Bazley's bounds for two particles on a sphere, with Rydberg-dressed repulsion

Two spin-½ fermions on the surface of a sphere in ℝ³ have H = −½(∇₁² + ∇₂²) + V, with V = 100/(1 + r⁶) along the chord r, for unit radius. E is the lowest level of symmetry ³P°, whose states are functions of r times z₁ − z₂.

Bounds are rounded outwards (lower ones down, upper ones up). Gaps come from the printed numbers.

Write the state as f(r) times the free state with orbital momenta 0 and 1. On f, H = 1 + K + V, and means ⟨…⟩ have the weight r³ on [0, 2]. Here Krᵏ = ¼k(k + 4) rᵏ − k(k + 2) rᵏ⁻², so Kr² = −8 + 3r². ⟨Krᵏ⟩ = 0 gives ⟨r²⟩ = 8/3, ⟨r⁴⟩ = 8, ⟨r⁶⟩ = 128/5, ⟨r⁸⟩ = 256/3 and ⟨r¹⁰⟩ = 2048/7.

K has eigenfunctions f₀ = 1 and f₁ = 1 − (3/8)r², at 0 and 3, and ⟨f₁²⟩ = ⟨1 − (3/4)r² + (9/64)r⁴⟩ = 1 − 2 + 9/8 = 1/8. If P projects on the first n, Schwarz's inequality gives Bazley's V ≥ P(PV⁻¹P)⁻¹P. K plus this smaller operator is an n × n matrix with all other levels untouched, so its levels are lower bounds. V⁻¹ = (1 + r⁶)/100 needs
⟨f₀|1 + r⁶|f₀⟩ = ⟨1 + r⁶⟩ = 1 + 128/5 = 133/5
⟨f₀|1 + r⁶|f₁⟩ = ⟨1 − (3/8)r² + r⁶ − (3/8)r⁸⟩ = 1 − 1 + 128/5 − 32 = −32/5
⟨f₁|1 + r⁶|f₁⟩ = ⟨1 − (3/4)r² + (9/64)r⁴ + r⁶ − (3/4)r⁸ + (9/64)r¹⁰⟩ = 803/280.
Normalized, V⁻¹ ≈ [[0.2660, −0.1810], [−0.1810, 0.2294]], which is inverted before rounding.
n = 1 gives the level 100/(133/5) ≈ 3.759, but f₁ stays at 3, so only E − 1 ≥ 3.
For n = 2, inverting and adding K gives [[8.1185, 6.4055], [6.4055, 12.4126]], with lowest eigenvalue 10.26555 − √(2.14705² + 6.4055²) ≈ 3.510 < 8, so E − 1 ≥ 3.509.

Rayleigh–Ritz in the same functions gives upper bounds. Here are the bounds on E − 1, with gaps relative to V's shift of this level, about 3.64.
n | lower | upper | gap
1 | 3.000 | 12.003 | 247%
2 | 3.509 | 4.068 | 15%
4 | 3.6409 | 3.6444 | 0.096%
8 | 3.642310 | 3.642326 | 0.00044%
16 | 3.64232175274 | 3.64232175315 | 1.1×10⁻⁸%
Altogether 4.64232175274 ≤ E ≤ 4.64232175315.